Local energies of the spin-½ XXZ bond-alternating chain

Each cell n ∈ ℤ has spins aₙ and bₙ of length ½ (ħ = 1), and

H = Σₙ [aˣₙbˣₙ + aʸₙbʸₙ + 3 aᶻₙbᶻₙ + 0.25 (bˣₙaˣₙ₊₁ + bʸₙaʸₙ₊₁) + 0.75 bᶻₙaᶻₙ₊₁].

Bound the ground-state energy per cell, e, by Barta's inequality with Jastrow functions.

Bounds are rounded outwards (lower ones down, upper ones and ⟨H⟩ up). Gaps come from the printed bounds.

Turning every aₙ by π about z leaves no positive off-diagonal element. The ground state is then nonnegative, so for any ψ > 0, e is an average of the local energy Hψ/ψ per cell over configurations, and at least its minimum. A pattern lists the sites in the order a₁, b₁, a₂, … and repeats.

For ψ = 1 the local energy is 0.9375 on ↑↑, −1.5625 on ↑↓, −0.3125 on ↑↑↑↓, 0.4375 on ↑↑↓↓, −1.0625 on ↑↓↓↑ and −59/48 on ↑↓↑↓↓↑, and a search of all patterns finds nothing lower than −1.5625.

For ψ = Πₙ u^(2 aᶻₙbᶻₙ) v^(2 bᶻₙaᶻₙ₊₁), lowering aᶻₙ and raising bᶻₙ multiplies ψ by v^(−2bᶻₙ₋₁ + 2aᶻₙ₊₁); lowering bᶻₙ and raising aᶻₙ₊₁, by u^(−2aᶻₙ + 2bᶻₙ₊₁) (with the values before the move).

pattern | local energy | at u = 2/7, v = 5/6
↑↑ | 0.9375 | 0.9375
↑↓ | −0.9375 − 0.5v² − 0.125u² | −1.29493
↑↑↑↓ | −0.3125 | −0.3125
↑↑↓↓ | 0.5625 − 0.125u⁻² | −0.9688
↑↓↓↑ | −0.5625 − 0.5v⁻² | −1.2825
↑↓↑↓↓↑ | −49/48 − (1/6)v⁻² − (1/24)u² | −1.2642

Each piece of the local energy depends on at most four consecutive spins, so a configuration is a path through overlapping words, and the lowest is a cycle. The table shows a few, including the lowest from a search of them all, the pattern ↑↓, so e ≥ −1.2950.

A matrix-product state of bond dimension 16 gives e ≤ −1.27018. Each row below optimizes one factor for every product of z components of its type and of even degree. Distances count places in the order above. The factors printed above were simplified, so a row of the same type can do better. A gap is the distance to −1.27018 as a fraction of |e| ≈ 1.27018.

products | factors | e ≥ | gap | some lowest patterns | ⟨H⟩ in ψ | time
pairs, distance ≤ 1 | 2 | −1.290 | 1.6% | ↓↑, ↑↑↓↓, ↑↓↓↑ | −1.159 | 0.02 s
pairs, distance ≤ 2 | 4 | −1.290 | 1.6% | ↑↓, ↓↑, ↑↑↓↓ | −0.761 | 0.01 s
pairs, distance ≤ 3 | 6 | −1.2742 | 0.32% | ↑↓, ↓↑, ↑↑↓↓ | −1.202 | 0.03 s
pairs, distance ≤ 4 | 8 | −1.2740 | 0.30% | ↑↓, ↓↑, ↑↑↓↓ | −1.191 | 0.03 s
pairs, distance ≤ 5 | 10 | −1.2721 | 0.15% | ↑↓, ↓↑, ↑↑↓↓ | −1.195 | 0.1 s
pairs, distance ≤ 6 | 12 | −1.2721 | 0.15% | ↑↓, ↓↑, ↑↑↓↓ | not computed | 0.4 s
degree ≤ 4, distance ≤ 3 | 8 | −1.2736 | 0.27% | ↑↓, ↓↑, ↑↓↓↑ | −1.229 | 0.05 s
degree ≤ 4, distance ≤ 4 | 16 | −1.2736 | 0.27% | ↑↓, ↓↑, ↑↓↓↑ | −1.224 | 0.09 s

So local energies and that state give −1.2721 ≤ e ≤ −1.27018. The lower bound comes from the optimized factors of the row “pairs, distance ≤ 6”, by a separate certificate that is not printed. For comparison, locally translation-invariant density matrices on eight spins give e ≥ −1.27097 (0.3 s), a gap of 0.00079, which is 2.4 times narrower than the 0.00192 of local energies. Altogether, with those density matrices, −1.27097 ≤ e ≤ −1.27018.